A Delsarte–Yudin test of 5 mutually unbiased bases in dimension 4 as a ground state of −r on ℂP³

N = 20 pure states of a system with 4 levels act as classical particles. Unit vectors x and y have the distance r = √(1 − |⟨x,y⟩|²). The energy E sums −r over all 190 pairs, and E₀ is its minimum. The candidate is all 5 mutually unbiased bases that are known to exist here.

Bounds are rounded outwards (lower ones down, upper ones up).

A vector is orthogonal to the 3 others of its basis, and has squared overlap 1/4 with the 16 in other bases.

With t = |⟨x,y⟩|², a pair has f(t) = −(1 − t)^(1/2). The zonal polynomials of ℂP³ are P₁ = (4t − 1)/3, P₂ = (15t² − 10t + 1)/6, P₃ = (56t³ − 63t² + 18t − 1)/10, … Decimals are calculated from unrounded values, and then rounded.
t | partners n | f | P₁ | P₂ | P₃
0 | 3 | −1 | −1/3 | 1/6 | −1/10
1/4 | 16 | −0.8660254 | 0 | −3/32 | 7/160
So E/N = ½ Σ n f = −8.4282032. The candidate's structure factors S_k = 1 + Σ n P_k are S₁ = 0, S₂ = 0, S₃ = 7/5, so it's a 2-design. Any configuration's S_k are sums of squares, and for h = Σ c_k P_k,
2E/N = 20c₀ − h(1) + Σ n (f − h) + Σ_(k≥1) c_k S_k.
A bound needs h ≤ f and c₁, c₂, … ≥ 0.

Equality needs h to touch f at each of the candidate's values of t, tangentially except at 0. That takes degree 2, which the design's strength covers. The divided differences of f at 0, 1/4, 1/4 are
order 0: −1, −0.8660254, −0.8660254
order 1: 0.53589838, 0.57735027
order 2: 0.16580754
Newton's products expand as
t = 1/4 + (3/4) P₁
t(t − 1/4) = 3/80 + (5/16) P₁ + (2/5) P₂
So h = −0.85980762 + 0.45373864 P₁ + 0.066323015 P₂. The slack f − h = t(t − 1/4)² f⁽³⁾(ξ)/6 is nonnegative, like every derivative of f.

Hence E₀/N ≥ (20c₀ − h(1))/2 ≈ (20 × (−0.85980762) − (−0.339746))/2. Both slack sums vanish exactly on the candidate, so it is a ground state, and −8.428204 ≤ E₀/N ≤ −8.428203. Newton's products have no negative coefficient on P₁, P₂, …, so the proof works for every f with nonnegative derivatives: the candidate is universally optimal in Cohn and Kumar's sense.

Lower degrees give −8.441 (degree 1, contacts at 0.211).